Casimir inequalities for a spin-(3/2, ½, 1) Heisenberg strip with three sites, two triangles and one square per cell

Each cell n ∈ ℤ has spins aₙ, bₙ and cₙ of lengths 3/2, ½ and 1 (ħ = 1), and

H = Σₙ [−2 (aₙ·cₙ + aₙ·bₙ₊₁ + bₙ·aₙ₊₁) + aₙ·aₙ₊₁ + bₙ·cₙ₊₁ + cₙ·bₙ₊₁].

Bound the ground-state energy per cell, e, in exact rationals by adding angular momenta.

Bounds and percentage ranges are rounded outwards (lower ends down, upper ends up). The gap and percentages come from the printed bounds.

Averaged over n, let x = ⟨aₙ·cₙ⟩, y = ⟨aₙ·aₙ₊₁⟩, z = ⟨aₙ·bₙ₊₁ + bₙ·aₙ₊₁⟩/2 and u = ⟨bₙ·cₙ₊₁ + cₙ·bₙ₊₁⟩/2, so that e = −2x + y − 4z + 2u. A block here is two groups of spins, with one coupling inside each and one between them. The pairs in a group of total length A add up to [A(A + 1) − Σs(s + 1)]/2, and groups of lengths A ≥ B have a scalar product in [−B(A + 1), AB]. A block's lowest level, averaged over its images under the lattice's symmetries, is a linear inequality on the means, and a linear program combines these.

Single bonds give x ≤ 3/2, y ≥ −15/4, z ≤ 3/4 and u ≥ −1, so e ≥ −3 − 15/4 − 3 − 2 = −47/4 = −11.75.

Blocks of three spins:
- With c₁ + b₂ of length ½ or 3/2, −a₁·(c₁ + b₂) + c₁·b₂ is at least −3/4 − 1 = −7/4 or −9/4 + 1/2 = −7/4, so −x − z + u ≥ −7/4 (the last optimum had −13/4).
- a₂·(a₁ + a₃) ≥ −3/2×(3 + 1), so y ≥ −3 (was −15/4).
Then e = 2(−x − z + u) + y − 2z ≥ −7/2 − 3 − 3/2 = −8. An optimal point is x = 3/2, y = −3, z = 3/4, u = 1/2. Such blocks of four, five or six gain nothing in x, y, z and u alone.

All two-group blocks of up to six among nine consecutive spins (ordered a₁, b₁, c₁, a₂, …), with 18 unknowns, stay at −8.

From above, take products of blocks in which two groups at full length are coupled to their least total spin. The projection theorem gives the moments, and a bond between blocks has their product. Periods of 1, 2 and 3 cells were searched.
- Single spins, repeated every two cells: point a₁, c₁, b₂ up and b₁, a₂, c₂ down. Then x = 3/2, y = −9/4, z = 3/4 and u = 1/2, so e ≤ −29/4 = −7.25.
- Pairs: nothing lower was found.
- Up to four spins: nothing lower was found.

Numerically, locally translation-invariant density matrices on 8 spins certify e ≥ −7.785 (2 s for the best cluster tried), and a matrix-product state of bond dimension 32 certifies e ≤ −7.546 (2 s). The gap between the rational bounds −8 and −29/4 is 0.750, about 9.9% of |e| ≈ 7.546. By the numerical bounds, the rational lower bound's own error is 28 to 61% of that gap.

The matrix-product state has x = 1.487, y = −2.613, z = 0.737 and u = 0.495 (uncertified). Its excess over −8, which includes its own error, is the sum of each inequality's slack times its multiplier:

inequality | slack | multiplier | product
−x − z + u ≥ −7/4 | 0.021 | 2 | 0.042
y ≥ −3 | 0.387 | 1 | 0.387
z ≤ 3/4 | 0.013 | 2 | 0.026

These products, from the rounded means, add up to 0.455.

With coupling J on the y and u bonds, e = −2x + Jy − 4z + 2Ju. Other blocks then matter too:
- b₂·(c₁ + c₃) ≥ −½×(2 + 1), so u ≥ −3/4.

J | optimal x, y, z, u | e ≥
0 to 1 | 3/2, −3, 3/4, 1/2 | −6 − 2J
1 to 8 | 1/4, −3, 3/4, −3/4 | −7/2 − (9/2)J